Using the spin of an open shell in a 2-RDM bound: 7 electrons in 6 orbitals of the radical cation of nitrous oxide

N₂O⁺, the radical cation of nitrous oxide (SMILES [N-]=[N+]=O, with its heavy atoms numbered from the left). It lies along z. Bond lengths in Å: N1–N2 1.13; N2–O 1.12. We keep 7 electrons in 6 localized ROHF/cc-pVDZ orbitals of the doublet, and freeze the other 14. Filled in the mean field: 1 = sp(N1), 2 = πy(N1–N2–O), 3 = πx(N1–N2). Half filled: 4 = py(N1) − py(O). Empty: 5 = πx*(N1–N2–O), 6 = πy*(N1–N2).

H = Σ h_pq E_pq + ½ Σ (pq|rs)(E_pq E_rs − δ_qr E_ps), where E_pq = a_p†a_q + b_p†b_q, and a and b annihilate up and down electrons. Our bounds are for this finite model, defined by these rounded integrals, with h_pq = h_qp, (pq|rs) = (qp|rs) = (rs|pq) and all others zero. All energies are in millihartree.
h11 = −3925, h22 = −3775, h33 = −3914, h44 = −3056, h55 = −3423, h66 = −3455, h24 = −301, h26 = 11, h35 = −94, h46 = −337
(11|11) = 794, (11|22) = 382, (11|33) = 515, (11|44) = 305, (11|55) = 488, (11|66) = 552, (22|22) = 563, (22|33) = 498, (22|44) = 450, (22|55) = 507, (22|66) = 517, (33|33) = 594, (33|44) = 363, (33|55) = 558, (33|66) = 529, (44|44) = 620, (44|55) = 418, (44|66) = 412, (55|55) = 568, (55|66) = 523, (66|66) = 580
(12|12) = 18, (13|13) = 50, (14|14) = 19, (15|15) = 59, (16|16) = 78, (23|23) = 18, (24|24) = 113, (25|25) = 15, (26|26) = 123, (34|34) = 6, (35|35) = 163, (36|36) = 17, (45|45) = 8, (46|46) = 104, (56|56) = 20
(11|24) = 117, (11|26) = 102, (11|35) = 163, (11|46) = 148, (22|24) = 29, (22|26) = −93, (22|35) = −76, (22|46) = −16, (33|24) = 90, (33|26) = −23, (33|35) = 6, (33|46) = 60, (44|24) = −115, (44|26) = 4, (44|35) = −41, (44|46) = −103, (55|24) = 45, (55|26) = −40, (55|35) = −28, (55|46) = 21, (66|24) = 78, (66|26) = −4, (66|35) = 21, (66|46) = 64
(12|14) = 18, (12|16) = 35, (13|15) = 52, (14|16) = 38, (23|25) = −8, (23|34) = 9, (23|45) = 1, (23|56) = 17, (24|26) = 5, (24|35) = 38, (24|46) = 90, (25|34) = 1, (25|36) = 13, (25|45) = 3, (25|56) = −4, (26|35) = 107, (26|46) = 52, (34|36) = 5, (34|45) = 2, (34|56) = 9, (35|46) = 77, (36|45) = 8, (36|56) = 4, (45|56) = 2

How cheaply can we narrow the window on the energy E of the lowest doublet, and how much comes from its spin alone? The variational 2-RDM (two-electron reduced density matrix) lower bound, or bootstrap, is a semidefinite program. Its unknowns are the one- and two-body moments (expectation values), and it minimizes ⟨H⟩ under conditions that the true state meets. The moments that it finds, the minimizer, need not be those of any state. They can be taken real, and averaged over spin rotations and the changes of orbitals' signs that leave H unchanged. For an open shell, averaging over rotations makes the program smaller but the bound weaker. We start with the sum rules ⟨N⟩ = 7, ⟨E_pq N⟩ = 7⟨E_pq⟩ and ⟨S²⟩ = ¾, and with ⟨O†O⟩ ≥ 0 for every O that removes two electrons (the P condition), adds two (Q) or moves one (G). Our plan from the start is to take the state with Sz = S in place of the average over rotations. In the first step we compare that with some cheap conditions, and then we set a target for the gap. At each later step we try further conditions, going on to larger ones, up to a limit, if none gains much. We shortlist them by their results, and from that list keep the cheapest that meets the target, or else the cheapest that gains at least nine tenths as much as the best.

For orbital 1, say, α1 = a1†a1, β1 = b1†b1, α1′ = 1 − α1, n1 = E11, m1 = 2 − n1, S1 is its spin, and z1 and s1 project on zero and single occupation. A configuration lists the number of electrons in each orbital. The upper bound comes from a trial state, here the lowest doublet eigenvector, at −16927.04. Its main configurations, with their weights rounded down, are 222100 89.8%, 212101 3.2%, 211111 1.5%, 220120 1.5%, 202102 0.89%, 222001 0.87%. Numbers are computed in floating point unless they are called proved. Proved bounds are rounded outwards. Unproved energies and gains can be off by 1 in their last digit, as we round them so that they add up. Working uses the printed numbers, an expectation value given without working uses the unrounded moments, and a 0 may be a small number rounded.

Step 1. P, Q and G give −16946.07, which leaves a gap of 19.03. We show a few of the moments, rounded, in units of 10⁻³. We mostly pick ones that differ a lot from the trial state's, or that a test below depends on.
moment | meaning | trial state | minimizer
m2n6 | holes in πy(N1–N2–O) times electrons in πy*(N1–N2) | 91 | 130
n5n6 | electrons in πx*(N1–N2–O) times electrons in πy*(N1–N2) | 29 | 79
S1·S4 | spin correlation of sp(N1) and orbital 4 | 0 | 4
S1·S5 | spin correlation of sp(N1) and πx*(N1–N2–O) | 0 | 2
S3·S4 | spin correlation of πx(N1–N2) and orbital 4 | 1 | 10
S4·S5 | spin correlation of orbital 4 and πx*(N1–N2–O) | −2 | 14
E62E53 | electrons from πy(N1–N2–O) to πy*(N1–N2) and from πx(N1–N2) to πx*(N1–N2–O) | −222 | −276
Against the trial state, the minimizer changes the terms of H that move no electrons by +22.2. Among the others, it saves most on moving two electrons from πy(N1–N2–O) and πx(N1–N2) to πx*(N1–N2–O) and πy*(N1–N2) (−11.8), then an electron from πy(N1–N2–O) to πy*(N1–N2) (−8.0), then a pair from πy(N1–N2–O) to πy*(N1–N2) (−5.3).

In this step we search separately for inequalities that involve the total spin, and reserve up to two numbered tests for them, even if other kinds of test promise more. To find the other numbered tests, we scan thousands of simple inequalities and equations at the minimizer, and pick a few that it breaks, favouring short ones with a large estimated gain.

(1) While sp(N1) holds one electron, the other orbitals have spin 0 or 1, to make ½ in all. Then S1·S = ½(S² + S1² − (S − S1)²) is ¾ or −¼. So S1·S ≤ ¾ s1.
⟨S1·S⟩ = ⟨¾ s1 + S1·S2 + S1·S3 + S1·S4 + S1·S5 + S1·S6⟩ = ¾(1) + 1 + 1 + 4 + 2 + 0 = 8.75
⟨¾ s1 − S1·S⟩ = ¾(1) − 8.75 = −8, which is impossible. The trial state gives 0.

(2) Let T = S3 + S5, the spin of πx(N1–N2) and πx*(N1–N2–O), and R = S − T. They must couple to spin ½, so T·S = ½(S² + T² − R²) is 0 if T² = 0, and otherwise has these ranges: T² = ¾, −¼ to ¾; T² = 2, −½ to 1. So T² − T·S ≥ 0.
⟨T·R⟩ = ⟨S1·S3 + S2·S3 + S3·S4 + S3·S6 + S1·S5 + S2·S5 + S4·S5 + S5·S6⟩ = 1 + (−14) + 10 + 11 + 2 + 10 + 14 + (−8) = 26
With T·S = T² + T·R, ⟨T² − T·S⟩ = ⟨−T·R⟩ = −26, which is impossible. The trial state gives 3.7.

(3) X = β4 + β6 − α1′ − β2′ takes integer values, so X(X − 1) ≥ 0.
⟨½X(X − 1)⟩ = ⟨α1′ + β2′ + α1′β2′ − α1′β4 − α1′β6 − β2′β4 − β2′β6 + β4β6⟩ = 13 + 38 + 7 − 10 − 12 − 29 − 34 + 15 = −12, which is impossible. The trial state gives 1.5.

Erdahl's T1 condition is ⟨O†O + OO†⟩ ≥ 0 for any sum O of products of three annihilators. The three-body terms cancel. T2 is like T1, but for products of a creator followed by two annihilators. Braces limit O to some orbitals. Three sets in braces give the orbitals for each of O's three factors.
A condition's cost is its number of Lagrange multipliers: one for an equation or inequality, and r(r + 1)/2 for each spin block with r rows, which makes 2034 for P, Q and G. Its least eigenvalue is that of its matrix at the current minimizer, in the moments' units, with a row for each distinct product of operators. Its gain is the rise in the bound when we add it and solve again.
Instead of averaging over rotations, we can take the member |ψ⟩ of the multiplet with Sz = S. Its up and down moments are then separate unknowns, the sum rules say that N↑ − 4, N↓ − 3 and S₊ = Σ a_p†b_p annihilate it, and each block has one change in Sz instead of one spin.
To search for good orbitals for a type of condition, we estimate the gains of many choices, solve with up to three of the most promising, and list the best. Other candidates may just take the orbitals of a numbered test. In all we solve with 17 conditions, and list 10.
condition | cost | least eigenvalue | gain
(1) alone | 1 | – | 0.58
(2) alone | 1 | – | 1.96
(3) alone | 1 | – | 2.73
(1) for every choice of orbitals | 6 | – | 0.58
(2) for every choice of orbitals | 15 | – | 1.97
T1 on {1,2,4,6} | 220 | −14 | 5.15
T2 on {2,4,6} | 423 | −21 | 5.48
T2 on {2,3,5,6}†{2,4,6}{2,4,6} | 744 | −21 | 8.76
T1 on {2,3,4,5,6} | 875 | −18 | 8.53
P, Q and G for Sz = S | 5772 | – | 11.68
Taking Sz = S gains most in this table, but we put a low cap on the others' cost. Adding all of T1 instead would gain 10.93 at a cost of 2695. As planned, we take Sz = S from now on, and the gap falls to 7.35. We set a target of 1.

Step 2. The unit is now 10⁻⁴.
moment | meaning | trial state | minimizer
m1m2 | holes in sp(N1) times holes in πy(N1–N2–O) | 5 | 142
m3n5 | holes in πx(N1–N2) times electrons in πx*(N1–N2–O) | 951 | 1172
α4 − β4 | spin density of orbital 4 | 9354 | 9259
α5 − β5 | spin density of πx*(N1–N2–O) | −32 | 33
E52E63 | electrons from πy(N1–N2–O) to πx*(N1–N2–O) and from πx(N1–N2) to πy*(N1–N2) | 478 | 123

The negative eigenvalues of the whole T1 matrix, over spin orbitals, add up to −1414 in those units, with most weight on products of the orbitals 256 (9%), 246 (8%), 245 (7%) and 235 (6%). Those of T2 add up to −7726, led by 5†35 (3%), 6†26 (2%), 6†46 (2%) and 4†26 (2%).

(4) In a doublet, the spins of πy(N1–N2–O) and πy*(N1–N2) are correlated equally along every axis, since 3 S2z S6z − S2·S6 has spin 2, which can't couple ½ to ½.
⟨3 S2z S6z − S2·S6⟩ = ⟨−½ α2′α6 + ½ β2′α6 + ½ α2′β6 + a2†b6†b2a6 − ½ β2′β6⟩ = −½(333) + ½(364) + ½(141) + 0 − ½(235) = −31.5, which is impossible.

(5) X = α1′ + β3′ − β5 takes integer values, so X(X − 1) ≥ 0.
⟨½X(X − 1)⟩ = ⟨β5 + α1′β3′ − α1′β5 − β3′β5⟩ = 372 + 18 − 39 − 369 = −18, which is impossible. The trial state gives 5.8. Mixing in 18/23.8 ≈ 76% of the trial state would repair it, so alone it can close at most that much of the gap.

T2′ extends T2 by letting each of its two squares add its own single annihilators, on any of the same orbitals, to O. We can ask that a few orbitals have a positive reduced density matrix, with only the electron numbers and spins that the other orbitals can complete. Its higher moments are new unknowns, shared with any other condition on those orbitals. Spin-resolved P, Q and G count only the part of O|ψ⟩ whose spin equals its Sz = M ≥ 0. With O′ = [S₊, O] and O″ = [S₊, O′], its squared norm is ⟨O†O⟩ − ⟨O′†O′⟩/(2M + 2) + ⟨O″†O″⟩/(2(2M + 2)(2M + 3)). The quadrupole sum rules say that all two-body operators of spin 2 have zero expectation in a doublet.
We solve with 15 conditions, and list 10.
condition | cost | least eigenvalue | gain
(5) alone | 1 | – | 0.09
T2 on {1,2} | 116 | −19 | 0.05
quadrupole sum rules | 120 | – | 0.78
density matrix of {2,4,6} | 218 | – | 0.98
T2 on {3,5}†{4,6}{2,4,6} | 548 | −81 | 1.65
T1 on {1,2,4,6} | 620 | −74 | 1.22
spin-resolved Q | 786 | −91 | 0.69
spin-resolved P | 786 | −42 | 0.16
T2′ on {3,5}†{4,6}{2,4,6} | 1098 | −81 | 1.66
spin-resolved G | 3294 | −87 | 1.30
We keep T2 on {3,5}†{4,6}{2,4,6}, and the gap falls to 5.70.

Step 3.
moment | meaning | trial state | minimizer
m1 | holes in sp(N1) | 127 | 199
n5 | electrons in πx*(N1–N2–O) | 643 | 755
α4 − β4 | spin density of orbital 4 | 9354 | 9296
α5 − β5 | spin density of πx*(N1–N2–O) | −32 | 6
E62E53 | electrons from πy(N1–N2–O) to πy*(N1–N2) and from πx(N1–N2) to πx*(N1–N2–O) | −2221 | −2392

The negative eigenvalues of T1 add up to −669, led by 146 (8%), 246 (8%), 256 (7%) and 156 (6%). Those of T2 add up to −3880, led by 3†16 (3%), 5†35 (3%), 6†26 (3%) and 4†26 (2%).

(6) In a doublet, the spins of sp(N1) and orbital 4 are correlated equally along every axis, since 3 S1z S4z − S1·S4 has spin 2, which can't couple ½ to ½.
⟨3 S1z S4z − S1·S4⟩ = ⟨−½ α1′α4 + ½ β1′α4 + ½ α1′β4 + a1†b4†b1a4 − ½ β1′β4⟩ = −½(92) + ½(79) + ½(45) + 1 − ½(72) = −19, which is impossible.

We solve with 25 conditions, and list 12. From a long list like this one we also drop some at random, but never the best of all.
condition | cost | least eigenvalue | gain
quadrupole sum rules | 120 | – | 0.36
T1 on {1,2,4,6} | 620 | −38 | 0.39
spin-resolved Q | 786 | −45 | 0.30
spin-resolved P | 786 | −4.7 | 0.02
density matrices of {1,2,4}, {1,3,5}, {1,4,6} and {2,4,6} | 872 | – | 0.82
T2 on {2,4,6}†{2,6}{2,4,6} | 1212 | −33 | 0.22
T1 on {2,3,4,5,6} | 2660 | −28 | 0.71
T1 on {5,6}{1,2,3}{1,2,3,4,5} | 3210 | −38 | 0.73
spin-resolved G | 3294 | −41 | 0.57
T2 on {2,3,4,5,6}†{5,6}{2,3,5,6} | 7960 | −36 | 0.66
all of T1 | 8610 | −49 | 2.36
T2 on {2,3,5,6}†{2,3,4,6}{2,3,5,6} | 19196 | −46 | 1.82
We keep all of T1, and the gap falls to 3.34.

Step 4.
moment | meaning | trial state | minimizer
n5 | electrons in πx*(N1–N2–O) | 643 | 722
z1 | sp(N1) empty | 64 | 79
α3 − β3 | spin density of πx(N1–N2) | 48 | 68
α4 − β4 | spin density of orbital 4 | 9354 | 9317
E62E53 | electrons from πy(N1–N2–O) to πy*(N1–N2) and from πx(N1–N2) to πx*(N1–N2–O) | −2221 | −2362
Against the trial state, the minimizer changes the terms of H that move no electrons by +7.5. Among the others, it saves most on moving two electrons from πy(N1–N2–O) and πx(N1–N2) to πx*(N1–N2–O) and πy*(N1–N2) (−3.1), then a pair from πx(N1–N2) to πx*(N1–N2–O) (−1.8), then an electron from πx(N1–N2) to πx*(N1–N2–O) (−1.4).

The negative eigenvalues of T2 add up to −1128, led by 5†35 (4%), 6†26 (3%), 2†26 (3%) and 2†16 (3%).

(7) The spin of πy*(N1–N2) can couple to sp(N1) only while that holds one electron, and S1·S6 is −¾ in a singlet and ¼ in a triplet. So S1·S6 ≤ ¼ s1.
⟨¼ s1 − S1·S6⟩ = ¼(4) − 4 = −3, which is impossible. The trial state gives 0.

A triangle inequality says that the probabilities of an occupation pattern on three spin orbitals and of its opposite have a nonnegative sum.
condition | cost | least eigenvalue | gain
density matrix of {1,6} | 26 | – | 0.02
(7) for every choice of orbitals | 30 | – | 0.02
quadrupole sum rules | 120 | – | 0.14
spin-resolved P | 786 | −0.44 | 0.00
spin-resolved Q | 786 | −8.9 | 0.05
all triangle inequalities | 880 | −3.9 | 0.01
spin-resolved G | 3294 | −17 | 0.24
T2′ on {2,3,5,6}†{2,5,6}{2,3,4,5,6} | 18362 | −29 | 0.83
T2′ on {2,3,4,5,6} | 36960 | −39 | 2.17
T2 on {1,2,3,4,5,6}†{1,2,3,5,6}{1,2,3,5,6} | 47970 | −20 | 1.00
T2′ on {1,2,3,4,5,6}†{1,3,5,6}{1,2,3,5,6} | 50532 | −27 | 1.38
We keep T2′ on {2,3,4,5,6}, and the gap falls to 1.17.

Step 5. The unit is now 10⁻⁵.
moment | meaning | trial state | minimizer
n5 | electrons in πx*(N1–N2–O) | 6434 | 6760
z1 | sp(N1) empty | 635 | 702
α4 − β4 | spin density of orbital 4 | 93543 | 93388
α5 − β5 | spin density of πx*(N1–N2–O) | −321 | −231
E53 | an electron from πx(N1–N2) to πx*(N1–N2–O) | −7629 | −7753

The negative eigenvalues of T2 add up to −1568, led by 1†16 (10%), 1†11 (8%), 1†12 (8%) and 1†15 (8%).

(8) W = S1·S2 − 2 S1·S6 vanishes unless sp(N1) has an unpaired electron. If only orbital 2 has one too, W ≥ −¾, and if only 6 has, W ≥ −½. If both have, W is −¼ in the quartet and ¼ ± ½√7 in the doublets. So, rounding down, W ≥ −(9/8) s1.
⟨(9/8) s1 + S1·S2 − 2 S1·S6⟩ = (9/8)(29) + (−33) − 2(25) ≈ −50, which is impossible. The trial state gives 0.

condition | cost | least eigenvalue | gain
(8) alone | 1 | – | 0.01
quadrupole sum rules | 120 | – | 0.09
(8) for every choice of orbitals | 120 | – | 0.01
spin-resolved Q | 786 | −23 | 0.00
spin-resolved P | 786 | −1.4 | 0.00
spin-resolved G | 3294 | −30 | 0.04
T2 on {1,2,3,5,6} | 33350 | −74 | 0.07
T2′ on {1,2,3,5,6}†{1,5,6}{1,2,3,4,5,6} | 46716 | −188 | 0.29
T2′ on {1,2,3,4,5,6}†{1,3,5,6}{1,2,3,5,6} | 50532 | −77 | 0.12
We keep T2′ on {1,2,3,5,6}†{1,5,6}{1,2,3,4,5,6}, and the gap falls to 0.88.

That meets the target. All three spin-resolved conditions and the quadrupole sum rules, in place of our additions, would leave 5.30. Leaving out each addition in turn would lose 0.00, 0.04, 1.33 and 0.29. So all of T1, the costliest that the target can spare, could now be dropped, which would save 8610 and leave a gap of 0.92. For comparison, P, Q and G for Sz = S would leave 3.36 with all of T1 at a cost of 8610, or 0.61 with all of T2′ at a cost of 109632.

For the conditions that we kept, the Lagrange multipliers write H as a constant plus terms with nonnegative expectation values (a sum-of-squares certificate, too long to print). Rounding them and the trial state, checking in exact arithmetic and rounding the result outwards proves −16927.93 ≤ E ≤ −16927.04.
Evaluating the certificate in the trial state shows where the remaining gap is, rounded so as to add up: 0.03 in Q, 0.35 in G, 0.04 in all of T1, 0.37 in T2′ on {2,3,4,5,6} and 0.09 in T2′ on {1,2,3,5,6}†{1,5,6}{1,2,3,4,5,6}. The other conditions have under 0.01 each.